Frustrated O(2) quantum rotors on the triangular lattice

Each site of the infinite triangular lattice has a unit vector n with 2 components, whose squared angular momentum L² has levels l². A site has 6 neighbours.
H = ½ Σ L_i² + ¼ Σ_⟨ij⟩ n_i·n_j.
Bound the ground-state energy per site, e.

Bounds are rounded outwards (lower ones down, upper ones up). Gaps come from the printed bounds.

Write the coupling as −¾n·γn, where the matrix γ has −1/6 on bonds. Since (Σ n)² ≥ 0 on each triangle, −1 ≤ γ ≤ 1/2, and dropping L² gives e ≥ −3/8. Next give each bond the share |γ_ij| of its ends' kinetic energy. Its ground state is rotation invariant, and there it is |γ_ij| times the pendulum L² − (3/2) cos θ, with cos θ = −n_i·n_j, which is tridiagonal on the zonal harmonics C_l, since cos θ C_l = ½(C_(l+1) + C_|l−1|). Its off-diagonal entries are negative, so putting any positive numbers in place of the C_l bounds it by the least ratio of a row's value to its C_l. Successive ratios C_l/C_(l−1) = 0.473, 0.162, 0.0838, 1, 1, … give at least −0.7098. The shares add up to ½ per site, so e ≥ −0.355.

Completing a square gives L_i² ≥ div F_i − F_i² for any tangent field F_i. For a matrix B = b(γ), let F_i be the part of (Bn)_i tangent to the sphere, and s = n_i·(Bn)_i. Then L_i² ≥ B_ii − s + s² − (Bn)_i², and s² − s ≥ −1/4. What is left of H is a quadratic form in unit vectors, which its extreme eigenvalue bounds, so
e ≥ ½ tr b − 1/8 − ½ max(b² + (3/2)γ),
with the trace taken per site and the maximum over −1 ≤ γ ≤ 1/2. Closed walks give tr γ² = 6/6² = 1/6, tr γ³ = −12/6³ = −1/18, tr γ⁴ = 90/6⁴, tr γ⁵ = −360/6⁵ and tr γ⁶ = 2040/6⁶, while tr γ = 0.
b = 0.765 − 0.781γ has tr b = 0.765 and b² + (3/2)γ = 0.585225 + 0.30507γ + 0.609961γ² ≤ 0.8903, so e ≥ −0.188.
b = 0.879 − 0.975γ − 0.483γ² has tr b = 0.7985 and b² + (3/2)γ = 0.772641 − 0.21405γ + 0.101511γ² + 0.94185γ³ + 0.233289γ⁴ ≤ 0.8234, so e ≥ −0.138.
b = 0.892 − 0.887γ − 0.692γ² − 0.429γ³ has tr b = 0.8005 and b² + (3/2)γ = 0.795664 − 0.082408γ − 0.447759γ² + 0.462272γ³ + 1.23991γ⁴ + 0.593736γ⁵ + 0.184041γ⁶ ≤ 0.7993, so e ≥ −0.125.
The spherical model's b = √(0.75 − (3/2)γ) has tr b ≥ 0.7870 by Gauss quadrature, so e ≥ −0.107.

From above, independent rotors with |ψ|² = exp(κ cos θ), about axes that sum to zero on each triangle, have ⟨cos θ⟩ = m(κ) = I₁(κ)/I₀(κ) and energy (1/8)κm − (3/8)m². At κ = 1.3, m = 0.5427 and e ≤ −0.022. Let |ψ|² be the distribution of the directions of Gaussian vectors, each component with covariance R = (3/4 + 0.16 − (3/2)γ)^(−1/2). Their correlation ρ ≤ −0.128 across bonds gives ⟨n_i·n_j⟩ = (π/4)ρ ₂F₁(½, ½; 2; ρ²) ≤ −0.100. The kinetic energy is ⅛ of the Fisher information under rotations, which forgetting the lengths can't raise. So it is at most ¼(R_ii (R⁻¹)_ii − 1) ≤ 0.0329, and e ≤ 0.0329 − 3/4 × 0.100 ≤ −0.042.

The table collects the lower bounds, by the degree of b. Gaps to −0.042 are relative to the best trial state's |e|, 0.042.
method | e ≥ | gap | seconds
single bonds | −0.355 | 745% | –
degree 1 | −0.188 | 348% | 0.004
degree 2 | −0.138 | 229% | 0.008
degree 3 | −0.125 | 198% | 0.01
degree 5 | −0.114 | 171% | 0.02
degree 8 | −0.109 | 160% | 0.07
square root | −0.107 | 155% | 0.07
So −0.107 ≤ e ≤ −0.042. Second-order perturbation theory gives −(3 × 1/16)/2 ≈ −0.094, which isn't excluded.

With N components, the coupling scaled as N(N − 1), and the better lower bound's gap relative to the size of the upper bound:
N | factor | e ≥ (bonds) | e ≥ (square root) | e ≤ | state | gap
3 | 3 | −1.018 | −0.262 | −0.147 | Gaussian | 78%
5 | 10 | −3.267 | −0.767 | −0.549 | Gaussian | 40%
9 | 36 | −11.49 | −2.56 | −2.13 | Gaussian | 20%
16 | 120 | −37.77 | −8.21 | −7.41 | Gaussian | 11%
32 | 496 | −154.86 | −33.11 | −31.49 | Gaussian | 5.1%